Temple's bound for BeLiHeH₃¹¹⁺ as a piece of the body-centred cubic lattice

Nuclei 1–6, of charges 1, 3, 2, 4, 1, 1, are fixed at (0,1,0), (1,0,1), (1,2,1), (2,1,0), (3,2,1) and (4,1,0), in units of 2/√3. An electron in ℝ³, at distances r₁, …, r₆ from them, has H = −½Δ − 1/r₁ − 3/r₂ − 2/r₃ − 4/r₄ − 1/r₅ − 1/r₆ in atomic units. We enclose its ground energy E from a trial function's mean ⟨H⟩ and variance σ².

Bounds are rounded outwards (lower ones down, upper ones up), and gaps come from the printed numbers. Each basis's ⟨H⟩ and Eckart's numerator are rounded up, and ρ and Eckart's denominator down.

The point group is C₁, and no two sites are equivalent. The distances, which the sums use unrounded, are
site | to 1 | to 2 | to 3 | to 4 | to 5 | to 6 | others' charge/distance, summed | ⟨H⟩ in its 1s orbital
1 | 0 | 2 | 2 | 2.31 | 3.83 | 4.62 | 4.71 | −5.02
2 | 2 | 0 | 2.31 | 2 | 3.27 | 3.83 | 3.93 | −8.43
3 | 2 | 2.31 | 0 | 2 | 2.31 | 3.83 | 4.49 | −6.49
4 | 2.31 | 2 | 2 | 0 | 2 | 2.31 | 3.87 | −11.9
5 | 3.83 | 3.27 | 2.31 | 2 | 0 | 2 | 4.55 | −4.87
6 | 4.62 | 3.83 | 3.83 | 2.31 | 2 | 0 | 3.75 | −4.17

If ρ is at most the next level, then ⟨(H−E)(H−ρ)⟩ ≥ 0, so E ≥ ⟨H⟩ − σ²/(ρ − ⟨H⟩) once ⟨H⟩ < ρ. Birman–Schwinger with N Sturmian shells on each of the 6 sites and a bounded tail certifies these floors under the first three levels:
N | lowest | second | third | time
2 | −22.3 | −18.1 | −14.3 | 50 ms
4 | −15.7 | −11.6 | −8.16 | 0.1 s
6 | −13.4 | −9.58 | −7.17 | 0.6 s
8 | −12.59 | −8.969 | −6.969 | 4.2 s
So take ρ = −8.97.

As a first trial function u, add up
3e^(−1.5r₄²) + 10e^(−12r₄²).
With T = −½Δ and V = T − H, normalized u has ⟨T⟩ = 6.34, ⟨V⟩ = 17.69, ‖Tu‖² = 133.5, 2⟨Tu,Vu⟩ = 408.1 and ⟨V²⟩ = 475.8. So ⟨H⟩ is in [−11.35, −11.34] and σ² = ‖Hu‖² − ⟨H⟩² ≈ 133.5 − 408.1 + 475.8 − 128.7, from unrounded integrals, is at most 72.5, which gives E ≥ −11.35 − 72.5/2.37 ≥ −42.0.

Now give each site Gaussians with exponents 0.3×2.5ʲ, j = 0–31 for s, 1–10 for p, 1–6 for d and 2–4 for f; the interval integrals take 19 s. Temple uses the Ritz vector, and Lehmann's bound is Temple's maximized over the basis, which grows in j or in angular momentum, whichever gives the smaller σ². The split is the percentage of σ² within 0.03 of a site, from 0.03 to 0.3, and beyond 0.3 (uncertified).
basis | size | ⟨H⟩ | σ² ≤ | split | Temple | Lehmann | its gap/(−E)
s, j≤3 | 24 | −10.95 | 60.0 | 35/55/10 | −41.3 | −34.7 | 200%
s, j≤6 | 42 | −11.83 | 50.9 | 85/15/<1 | −29.7 | −24.1 | 103%
s, j≤10 | 66 | −11.86 | 10.6 | 98/1/1 | −15.6 | −15.1 | 27%
s, j≤15 | 96 | −11.866 | 1.18 | 94/1/5 | −12.28 | −12.26 | 3.3%
s, j≤20 | 126 | −11.8667 | 0.187 | 61/4/35 | −11.932 | −11.929 | 0.52%
s, j≤25 | 156 | −11.8667 | 0.0857 | 14/9/77 | −11.897 | −11.895 | 0.24%
sp, j≤25 | 336 | −11.87591 | 0.0160 | 71/1/28 | −11.8815 | −11.8813 | 0.045%
sp, j≤31 | 372 | −11.87591 | 0.00542 | 14/4/82 | −11.8778 | −11.8777 | 0.015%
spd, j≤31 | 552 | −11.876233 | 0.00183 | 41/7/52 | −11.87687 | −11.87683 | 0.0050%
spdf, j≤31 | 678 | −11.876254 | 0.00141 | 53/7/40 | −11.87674 | −11.87673 | 0.0040%
In the last row Temple's bound is 0.00141/2.91 ≈ 0.00048 under ⟨H⟩, and beats the Sturmian floor −12.59.

Raising the top exponent from 2861 to 279397 divides σ² by 9.0 and lifts Temple's bound by 3.3, while the unrounded ⟨H⟩ moves by 0.0001. A missing cusp costs variance in proportion to (charge × ψ)² at the site. The best ψ has |ψ| = 0.0010 at {1}, |ψ| = 0.021 at {2}, |ψ| = 0.0073 at {3}, |ψ| = 4.5 at {4}, |ψ| = 0.0025 at {5} and |ψ| = 0.00053 at {6}, which, counting every site, predicts shares of <1%, <1%, <1%, 100%, <1% and <1%; within 0.03 of the sites, the row s, j≤10 has <1%, <1%, <1%, 100%, <1% and <1%.

Leaving out some of the 678 functions moves the two unrounded bounds as follows:
left out | ⟨H⟩ rises by | Lehmann falls by
j>10 | 0.00014 | 3.0
exponents up to 0.75 | 0.0013 | 0.0036
p | 0.0071 | 0.013
d | 0.00029 | 0.00081
f | 2.1×10⁻⁵ | 0.00010
those on {1} | 1.2×10⁻⁶ | 5.8×10⁻⁶
those on {2} | 9.6×10⁻⁵ | 0.00013
those on {3} | 2.0×10⁻⁵ | 6.8×10⁻⁵
those on {4} | 3.3 | no bound is left
those on {5} | 2.9×10⁻⁶ | 1.3×10⁻⁵
those on {6} | 4.9×10⁻⁷ | 3.0×10⁻⁶

The second level's floor from N = 2, −18.1, is under E itself and can't serve as ρ. With ρ = −11.6 from N = 4, Temple's last gap would be 0.0051 in place of 0.00048. Lehmann's method with two levels under ρ = −6.97 gives E ≥ −11.87654. Its floor for the second level, with the second Ritz value, puts that level in [−8.50614, −8.50540], which is [3.3701, 3.3712] above E. By Eckart's inequality, at most (⟨H⟩ − E)/(ρ − E) ≤ 0.00029/2.90 ≤ 0.00010 of the last Ritz vector's squared norm lies outside the true state. Altogether −11.87654 ≤ E ≤ −11.876254.